Density-matrix conditions for the cation of p-divinylbenzene in the Hubbard model

The neutral parent is C₁₀H₁₀, with the SMILES C=Cc1ccc(C=C)cc1. Its 10 carbons, numbered in that order, have one π orbital each, and the 10 bonds are 1–2–…–8, 9–10, 3–10 and 6–9. The Hamiltonian is H = −t Σ hᵢⱼ + U Σ nᵢ↑nᵢ↓, where hᵢⱼ = Σσ (c†ᵢσ cⱼσ + h.c.) hops along a bond. Here t = 1 and U = 4, so energies are in units of t.

We bound E₀, the lowest energy of this finite lattice model with nine π electrons and any spin, by minimizing ⟨H⟩ under conditions that every two-electron density matrix obeys. The dual solutions are verified in interval arithmetic.

Bounds are rounded outwards (lower ones down, upper ones up). Gaps, gains and their percentages come from the printed numbers.

The Hückel levels are ±2.214, ±1.675, ±1 (twice) and ±0.539, so nine free electrons leave an open shell, with one in the orbital at −0.539. The best determinant found gives E₀ ≤ −5.487 and a Lanczos vector of spin 1/2 over 52,920 determinants gives E₀ ≤ −6.924, a correlation energy of 1.437.

Averaged over spin rotations and the four permutations of the atoms that preserve H, the one- and two-electron density matrices have 803 distinct entries, which fix ⟨H⟩ and are tied by ⟨Σnᵢ⟩ = 9 and ⟨c†c(Σnᵢ − 9)⟩ = 0. Condition D asks for ⟨A†A⟩ ≥ 0 for every combination A of products cc, which gives blocks of 55 singlet and 45 triplet pairs. Alone, it lets all 36 electron pairs take the ground state of two electrons with the one-body terms divided by 8. That energy is at least −0.5071 for a singlet and −0.4862 for a triplet, so E₀ ≥ 36×(−0.5071) = −18.2556. This puts 7.33 electrons in one orbital.

Q does the same for c†c†, and G for c†c less a constant, with 100 charge and 100 spin operators. T1 and T2 ask for ⟨A†A + AA†⟩ ≥ 0 with A made of ccc or of c†cc, in which three-electron terms cancel; T2 has 1000 spin-½ and 450 spin-3/2 operators. Symmetry splits the blocks further.

conditions | largest block | seconds | E₀ ≥ | gap/correlation energy
DQ | 22 | 0.7 | −9.608 | 187%
DG | 34 | 2.5 | −7.655 | 51%
DQG | 34 | 3.0 | −7.507 | 41%
DQG + T1 | 100 | 13 | −7.243 | 22%
DQG + T2 terms within a bond | 34 | 2.7 | −7.502 | 40%
DQG + T2 terms on any two atoms | 94 | 4.7 | −7.321 | 28%
DQG + T1 + T2 | 304 | 110 | −7.077 | 11%
DQG at Sᶻ = ½, without the spin average | 68 | 38 | −7.416 | 34%

The optima found violate the missing conditions by these lowest eigenvalues, for A with a unit vector of coefficients over distinct products of spin orbitals.

optimum | Q (singlet, triplet) | G (charge, spin) | T1 (spin ½, 3/2) | T2 (spin ½, 3/2)
D | −3.3, −3.3 | −10, −26 | −3.4, −3.4 | −26, −26
DQ | imposed | −0.48, −0.50 | −0.12, −0.069 | −0.60, −0.55
DG | −0.10, ≈ 0 | imposed | −0.14, −0.026 | −0.15, −0.049
DQG | imposed | imposed | −0.049, −0.020 | −0.059, −0.039
DQG + T1 | imposed | imposed | imposed | −0.022, −0.021

A most violated T2 operator at the DQG optimum has 0.3%, 48.2% and 51.5% of its weight on one, two and three atoms. Of the 0.430 that T1 and T2 gain together, T1 alone brings 61% and T2 within bonds 1%. Taking one block out of DQG lowers its unrounded bound by 0.356 for D's singlets, 0.336 for G's spin block, 0.148 for Q's singlets, 0.103 for G's charge block and 0.035 for D's triplets, and by under 0.001 for Q's triplets. Some of the uncertified optimal moments compare with the symmetry-averaged trial state's as follows.

moment | DQ | DQG | all five | trial state
⟨n₁⟩ | 0.898 | 0.921 | 0.925 | 0.925
⟨n₂⟩ | 0.900 | 0.903 | 0.910 | 0.908
⟨n₃⟩ | 0.885 | 0.874 | 0.859 | 0.850
⟨n₄⟩ | 0.909 | 0.901 | 0.903 | 0.908
⟨n₁↑n₁↓⟩ | 0.021 | 0.041 | 0.050 | 0.052
⟨n₂↑n₂↓⟩ | 0.030 | 0.066 | 0.080 | 0.083
⟨n₃↑n₃↓⟩ | 0.022 | 0.066 | 0.082 | 0.087
⟨n₄↑n₄↓⟩ | 0.030 | 0.060 | 0.078 | 0.087
⟨h₁₂⟩ | 1.416 | 1.186 | 1.207 | 1.223
⟨h₂₃⟩ | 0.860 | 0.889 | 0.876 | 0.873
⟨h₃₄⟩ | 0.893 | 0.876 | 0.880 | 0.857
⟨h₄₅⟩ | 1.272 | 1.102 | 1.165 | 1.235
⟨S₁·S₂⟩ | −0.979 | −0.446 | −0.433 | −0.435
⟨S₂·S₃⟩ | −0.378 | −0.208 | −0.182 | −0.170
⟨S₃·S₄⟩ | −0.408 | −0.205 | −0.173 | −0.150
⟨S₄·S₅⟩ | −0.797 | −0.343 | −0.346 | −0.378
natural occupation 4 | 1.796 | 1.613 | 1.680 | 1.715
natural occupation 5 | 0.970 | 1.007 | 0.993 | 0.978
natural occupation 6 | 0.127 | 0.286 | 0.265 | 0.252

As U varies, the first three rungs give these lower bounds.

U | best determinant | trial spin | E₀ ≤ | DQ | DG | DQG | last gap/correlation energy
−4 | −21.487 | 1/2 | −22.924 | −144.935 | −24.110 | −24.058 | 79%
1 | −10.327 | 1/2 | −10.491 | −11.041 | −10.564 | −10.541 | 30%
2 | −8.377 | 1/2 | −9.004 | −10.361 | −9.254 | −9.188 | 29%
4 | −5.487 | 1/2 | −6.924 | −9.608 | −7.655 | −7.507 | 41%
8 | −3.496 | 1/2 | −4.930 | −8.935 | −6.414 | −6.136 | 84%
16 | −2.611 | 1/2 | −3.618 | −8.452 | −5.781 | −5.349 | 172%